Rydberg blockade on a king's graph with vacancies (12 atoms), at detuning Δ = 0.5

12 atoms sit on a square grid of spacing 1 (dots are empty):
  1  2  .  3  4
  .  5  6  7  8
  .  9 10 11 12
A radius of 1.6 blockades 26 pairs. No such pair may be doubly excited. In units of half the Rabi frequency, H = −Σ σˣᵢ − Δk on the allowed configurations, where k counts excited atoms and Δ = 0.5. Bound the lowest energy E₀.

Bounds, including those on Hψ/ψ, ⟨k⟩ and the cliques' levels, are rounded outwards (lower ones down, upper ones up). Widths come from the printed bounds.

Keeping the blockade only inside the cliques {1,2}, {3,4,7,8}, {5,6,9,10}, {11,12} enlarges the space, which can only lower the energy. Each clique is then a superatom whose drive grows as √size, with lowest level −(0.5 + √(0.25 + 4×4))/2 > −2.266 and −(0.5 + √(0.25 + 4×2))/2 > −1.687, so E₀ ≥ −2×2.266 − 2×1.687 = −7.906.

Off-diagonal elements are ≤ 0, so E₀ ≥ min Hψ/ψ for any ψ > 0 (Barta). The N(k) configurations with k excitations leave at most F(k) atoms free to be excited. Take ψ = 0.67ᵏ. Then Hψ/ψ (last column) is lowest for an excited set that leaves the most free:
k | N | such a set | its free atoms | F | −k/0.67 − 0.5k − 0.67F ≥
0 | 1 | {} | {1…12} | 12 | −8.04
1 | 12 | {1} | {3,4,6…12} | 9 | −8.03
2 | 40 | {1,9} | {3,4,7,8,11,12} | 6 | −8.01
3 | 42 | {1,4,12} | {6,9,10} | 3 | −7.99
4 | 13 | {1,3,9,11} | {} | 0 | −7.98
So this ψ gives E₀ ≥ −8.04. From above, ψ = 0.65ᵏ weights the rows by N×0.4225ᵏ ≈ 1, 5.07, 7.14, 3.17, 0.414. The unrounded weights give ⟨k⟩ ≥ 1.816, so E₀ ≤ −(0.5 + 2/0.65)⟨k⟩ ≤ −6.49.

Now let ψ be any function of k. Barta gives E₀ ≥ −8.01 if every ratio r(k) = ψ(k+1)/ψ(k) has F(k)r(k) ≤ 8.01 − 0.5k − k/r(k−1). Rounding each down:
  r(0) = 8.01/12 → 0.667
  r(1) = (8.01 − 0.5 − 1/0.667)/9 → 0.667
  r(2) = (8.01 − 1 − 2/0.667)/6 → 0.668
  r(3) = (8.01 − 1.5 − 3/0.668)/3 → 0.672
and finally 8.01 − 2 − 4/0.672 ≈ 0.058 ≥ 0. This is a tridiagonal eigenproblem with squared off-diagonals (k+1)F(k) = 12, 18, 18, 12. Rayleigh's upper bound replaces F(k) by its mean (k+1)N(k+1)/N(k), giving 12, 2²×40/12 ≈ 13.3, 3²×42/40 ≈ 9.45, 4²×13/42 ≈ 4.95.

Or each excited atom brings its own factor:
atoms | neighbours | factor | true occupation ≈
1 | 1: {2,5} | 0.79 | 0.30
2 | 2: {1,5,6} | 0.79 | 0.23
4 | 4: {3,7,8} | 0.75 | 0.28
9 | 9: {5,6,10} | 0.7 | 0.33
12 | 12: {7,8,11} | 0.81 | 0.36
3 | 3: {4,6,7,8} | 0.75 | 0.22
5 | 5: {1,2,6,9,10} | 0.31 | 0.03
8 | 8: {3,4,7,11,12} | 0.33 | 0.03
10 | 10: {5,6,7,9,11} | 0.61 | 0.14
11 | 11: {6,7,8,10,12} | 0.7 | 0.14
6 | 6: {2,3,5,7,9,10,11} | 0.61 | 0.04
7 | 7: {3,4,6,8,10,11,12} | 0.31 | 0.02
Of the 108 configurations, none is worse than the first of these three:
  {4,5,11} excited, none free: −1.5 − 1/0.75 − 1/0.31 − 1/0.7 ≥ −7.488
  {3,5,11} excited, none free: −1.5 − 1/0.75 − 1/0.31 − 1/0.7 ≥ −7.488
  {2,4,10,12} excited, none free: −2 − 1/0.79 − 1/0.75 − 1/0.61 − 1/0.81 ≥ −7.474
So E₀ ≥ −7.488, against −8.04 with one factor.

Barta's and Rayleigh's bounds, each optimized separately, with parameters counted after symmetry and widths relative to the 4.8544 that driving provably gains below −2:
  ψ(k), from the two tridiagonal eigenvalues (4 parameters): [−8.0001, −6.5487], 30%
  a factor per excited atom (12 parameters): [−7.4614, −6.8342], 13%
  × a function of k (15 parameters): [−7.2972, −6.8395], 9.4%
  × a factor per free atom (23 parameters): [−6.9557, −6.8531], 2.1%
  × pair factors at distance 2 in the blockade graph (42 parameters): [−6.9034, −6.8538], 1.0%
  eigenvector (all 108 configurations): [−6.8545, −6.8544]

Eigenvectors also give E₀ ≥ −6.3501 at Δ = 0.25 and −7.4084 at 0.75. By concavity in Δ, the ground state's ⟨k⟩ lies between 4(6.8544 − 6.3501) = 2.0172 and 4(7.4084 − 6.8544) = 2.216.